45 electrons with spin and two valleys in a two-dimensional parabolic dot

N = 45 electrons with spin and two valleys have H = Σ½(pᵢ² + rᵢ²) + ΣV(rᵢⱼ) on ℝ², in oscillator units, with V = 0.5/r for each of 990 pair distances r. E is the ground-state energy.

Bounds are rounded outwards (lower ones down, upper ones up). Gaps come from the printed numbers.

Filling shells gives 4 × 1 + 8 × 2 + 12 × 3 + 16 × 4 + 5 × 5 = 145 for V = 0, of which 144 is internal. Keeping fractions x of the internal kinetic energy and y of the trap leaves 144√(xy).

Tangent: convexity in r² gives 1/r ≥ 3/(2 × 3.3) − r²/(2 × 3.3³). Over 990 pairs that uses 45 × 0.5/3.3³ = 0.62610 of the trap, so E ≥ 1 + 144√0.37390 + 742.5/3.3, at least 314.05.

Pairs: give them 0.15 of the kinetic energy and 0.69 of the trap, as 0.3p²/45 + 0.69r²/90 + 0.5/r each. Its levels are certified to be at least 0.2471 if even and 0.2477 if odd, and the Young diagram [4¹¹,1] allows the most even pairs, (990 − 165)/2 = 412.5. So E ≥ 1 + 144√(0.85 × 0.31) + 412.5 × 0.2471 + 577.5 × 0.2477 ≥ 319.89. Giving them everything, as Hall and Post do, yields 305.16.

Onsager: centre a countercharge 45 on the centre of mass, ρ = 0, with surface density ∝ √(4.25² − ρ²). In the plane its potential is at least 33.75π(1 − ρ²/36.125)/4.25, and its self-energy is 607.5π/4.25. Spreading each electron on a sphere of radius 4.25/√135 costs at most √135/4.25. As field energy is positive, ΣV + 0.69060 × ½Σρᵢ² ≥ 0.5 × (673.594 − 123.024) up to rounding, so E ≥ 1 + 144√0.30940 + 275.285, at least 356.38.

From above, average the C(20, 5) determinants of least quanta at internal frequency Ω. By relative quanta q, with 1/r in units of √(πΩ/2):
q | pairs | ⟨1/r⟩ | product
0 | 83835/608 | 1 | 137.887
1 | 165525/608 | 1/2 | 136.123
2 | 190215/1216 | 1/2 | 78.213
3 | 31575/152 | 3/8 | 77.899
4 | 108225/1216 | 3/8 | 33.375
5 | 53625/608 | 5/16 | 27.562
6 | 31185/1216 | 5/16 | 8.014
7 | 3675/304 | 35/128 | 3.306
8 | 945/1216 | 35/128 | 0.212
The sum is 502.591, so the energy is 1 + 72(Ω + 1/Ω) + 314.952√Ω, and Ω = 0.49 gives E ≤ 403.69.

Relative to the shift 403.69 − 145, the gaps are 35% for the tangent, 32% for pairs and 18% for Onsager, so 356.38 ≤ E ≤ 403.69.

For other N:
N | free | tangent point | tangent bound | radius | Onsager | Ω | upper
22 | 50 | 2.7 | 97.71 | 3.5 | 104.03 | 0.54 | 123.49
44 | 140 | 3.25 | 302.60 | 4.2 | 342.82 | 0.49 | 388.82
46 | 150 | 3.3 | 325.62 | 4.25 | 370.15 | 0.49 | 418.74
90 | 406 | 4.05 | 972.69 | 5.15 | 1160.75 | 0.45 | 1270.49